Temple's inequality for hard-core bosons on a graph of eight sites and 13 bonds

The bonds ⟨ij⟩ are 1–2, 2–3, 2–4, 2–5, 2–6, 2–7, 2–8, 5–6, 5–7, 5–8, 6–7, 6–8, 7–8. N bosons, at most one to a site, have H = Σ [V nᵢnⱼ − t(bᵢ†bⱼ + bⱼ†bᵢ)]. Enclose the lowest eigenvalue E₀ for
  (a) N = 2; t = 3 on 5–6, 5–7, 5–8, 6–7, 6–8, 7–8 and 1 elsewhere; V = 6 on 5–6, 5–7, 5–8, 6–7, 6–8, 7–8 and 2 elsewhere
  (b) N = 2; t = 2 on 5–6, 5–7, 5–8, 6–7, 6–8, 7–8 and 1 elsewhere; V = 3 on 2–5, 2–6, 2–7, 2–8 and −2 elsewhere
  (c) N = 2; t = 2; V = −1

Bounds on energies and overlaps are rounded outwards (lower ones down, upper ones up). Percentages come from the rounded numbers as printed.

(a) No off-diagonal element is positive, so by Perron–Frobenius some ground state is nonnegative and has every symmetry. Up to the site permutations (5 6 7 8), (1 3), (1 4) and (5 6), the amplitudes (with their weights) are ψ₁ on 11000000 (3), ψ₂ on 10100000 (3), ψ₃ on 10001000 (12), ψ₄ on 01001000 (4), ψ₅ on 00001100 (6). The weight w counts the configurations that share an amplitude. H is symmetric for the squared norm Σ wψ², and ⟨H⟩ = Σ wψ(Hψ)/Σ wψ². On the amplitudes, H acts as
  (Hψ)₁ = 2ψ₁ − 2ψ₂ − 4ψ₃
  (Hψ)₂ = −2ψ₁
  (Hψ)₃ = −ψ₁ − 9ψ₃ − ψ₄
  (Hψ)₄ = −3ψ₃ − 7ψ₄ − 3ψ₅
  (Hψ)₅ = −2ψ₄ − 6ψ₅

Delete row and column 3. What is left maps (1, 1, 3, 2) to (0, −2, −27, −18), so none of its levels is below the smallest entry-by-entry ratio of the second vector to the first (Barta). By interlacing, the second level of these equations is at least β = −9. Then ⟨(H − E₀)(H − β)⟩ ≥ 0 gives E₀ ≥ ⟨H⟩ − σ²/(β − ⟨H⟩), for a state of variance σ² with ⟨H⟩ < β (Temple), while E₀ ≤ ⟨H⟩.

ψ = (1, 0, 3, 4, 2) has Hψ = (−10, −2, −32, −43, −20), and
  ⟨ψ|ψ⟩ = 3 + 108 + 64 + 24 = 199
  ⟨ψ|Hψ⟩ = −30 − 1152 − 688 − 240 = −2110
  ⟨Hψ|Hψ⟩ = 300 + 12 + 12288 + 7396 + 2400 = 22396
So ⟨H⟩ = −2110/199 ≤ −10.6030 and σ² = 22396/199 − (2110/199)² ≈ 0.1188. In terms of the three sums, Temple's bound is (β⟨ψ|Hψ⟩ − ⟨Hψ|Hψ⟩)/(β⟨ψ|ψ⟩ − ⟨ψ|Hψ⟩), so E₀ ≥ [−9·(−2110) − 22396]/[−9·199 + 2110] = −3406/319 ≥ −10.6772.

ψ = (4, 1, 12, 16, 7) has Hψ = (−42, −8, −128, −169, −74), and
  ⟨ψ|ψ⟩ = 48 + 3 + 1728 + 1024 + 294 = 3097
  ⟨ψ|Hψ⟩ = −504 − 24 − 18432 − 10816 − 3108 = −32884
  ⟨Hψ|Hψ⟩ = 5292 + 192 + 196608 + 114244 + 32856 = 349192
So ⟨H⟩ = −32884/3097 ≤ −10.6180 and σ² = 349192/3097 − (32884/3097)² ≈ 0.0094. Then E₀ ≥ [−9·(−32884) − 349192]/[−9·3097 + 32884] ≥ −10.6239. This state's squared overlap with the ground state is at least (β − ⟨H⟩)/(β − E₀) (Eckart), and so by the lower bound at least 0.996.

Hence −10.6239 ≤ E₀ ≤ −10.6180, a gap of 0.056% of the trial energy's depth below the best unsymmetrized configuration (at 0). Numerically (uncertified) E₀ ≈ −10.61948, so the lower bound has 75% of the slack.

(b) Now
  (Hψ)₁ = −2ψ₁ − 2ψ₂ − 4ψ₃
  (Hψ)₂ = −2ψ₁
  (Hψ)₃ = −ψ₁ − 6ψ₃ − ψ₄
  (Hψ)₄ = −3ψ₃ − 3ψ₄ − 3ψ₅
  (Hψ)₅ = −2ψ₄ − 10ψ₅

Delete row and column 5. What is left maps (3, 1, 3, 2) to (−20, −6, −23, −15), so β = −23/3.

ψ = (0, 0, 0, 1, 3) has Hψ = (0, 0, −1, −12, −32), and
  ⟨ψ|ψ⟩ = 4 + 54 = 58
  ⟨ψ|Hψ⟩ = −48 − 576 = −624
  ⟨Hψ|Hψ⟩ = 12 + 576 + 6144 = 6732
So ⟨H⟩ = −624/58 = −312/29 ≤ −10.7586 and σ² = 6732/58 − (624/58)² ≈ 0.3210. Then E₀ ≥ [−(23/3)·(−624) − 6732]/[−(23/3)·58 + 624] = −2922/269 ≥ −10.8625.

ψ = (1, 0, 2, 7, 16) has Hψ = (−10, −2, −20, −75, −174), and
  ⟨ψ|ψ⟩ = 3 + 48 + 196 + 1536 = 1783
  ⟨ψ|Hψ⟩ = −30 − 480 − 2100 − 16704 = −19314
  ⟨Hψ|Hψ⟩ = 300 + 12 + 4800 + 22500 + 181656 = 209268
So ⟨H⟩ = −19314/1783 ≤ −10.8323 and σ² = 209268/1783 − (19314/1783)² ≈ 0.0296. Then E₀ ≥ [−(23/3)·(−19314) − 209268]/[−(23/3)·1783 + 19314] ≥ −10.8417. This state's squared overlap with the ground state is at least 0.997.

Hence −10.8417 ≤ E₀ ≤ −10.8323, a gap of 0.11% of the trial energy's depth below the best unsymmetrized configuration (at −2). Numerically E₀ ≈ −10.83894, so the upper bound has 71% of the slack.

(c) Now
  (Hψ)₁ = −ψ₁ − 4ψ₂ − 8ψ₃
  (Hψ)₂ = −4ψ₁
  (Hψ)₃ = −2ψ₁ − 6ψ₃ − 2ψ₄
  (Hψ)₄ = −6ψ₃ − 7ψ₄ − 6ψ₅
  (Hψ)₅ = −4ψ₄ − 9ψ₅

Delete row and column 4. What is left maps (4, 2, 3, 1) to (−36, −16, −26, −9), so β = −9.

ψ = (1, 0, 1, 4, 3) has Hψ = (−9, −4, −16, −52, −43), and
  ⟨ψ|ψ⟩ = 3 + 12 + 64 + 54 = 133
  ⟨ψ|Hψ⟩ = −27 − 192 − 832 − 774 = −1825
  ⟨Hψ|Hψ⟩ = 243 + 48 + 3072 + 10816 + 11094 = 25273
So ⟨H⟩ = −1825/133 ≤ −13.7218 and σ² = 25273/133 − (1825/133)² ≈ 1.7346. Then E₀ ≥ [−9·(−1825) − 25273]/[−9·133 + 1825] = −2212/157 ≥ −14.0892.

ψ = (3, 1, 4, 13, 11) has Hψ = (−39, −12, −56, −181, −151), and
  ⟨ψ|ψ⟩ = 27 + 3 + 192 + 676 + 726 = 1624
  ⟨ψ|Hψ⟩ = −351 − 36 − 2688 − 9412 − 9966 = −22453
  ⟨Hψ|Hψ⟩ = 4563 + 432 + 37632 + 131044 + 136806 = 310477
So ⟨H⟩ = −22453/1624 ≤ −13.8257 and σ² = 310477/1624 − (22453/1624)² ≈ 0.0294. Then E₀ ≥ [−9·(−22453) − 310477]/[−9·1624 + 22453] ≥ −13.8319. This state's squared overlap with the ground state is at least 0.998.

Hence −13.8319 ≤ E₀ ≤ −13.8257, a gap of 0.048% of the trial energy's depth below the best unsymmetrized configuration (at −1). Numerically E₀ ≈ −13.82861, so the lower bound has 53% of the slack.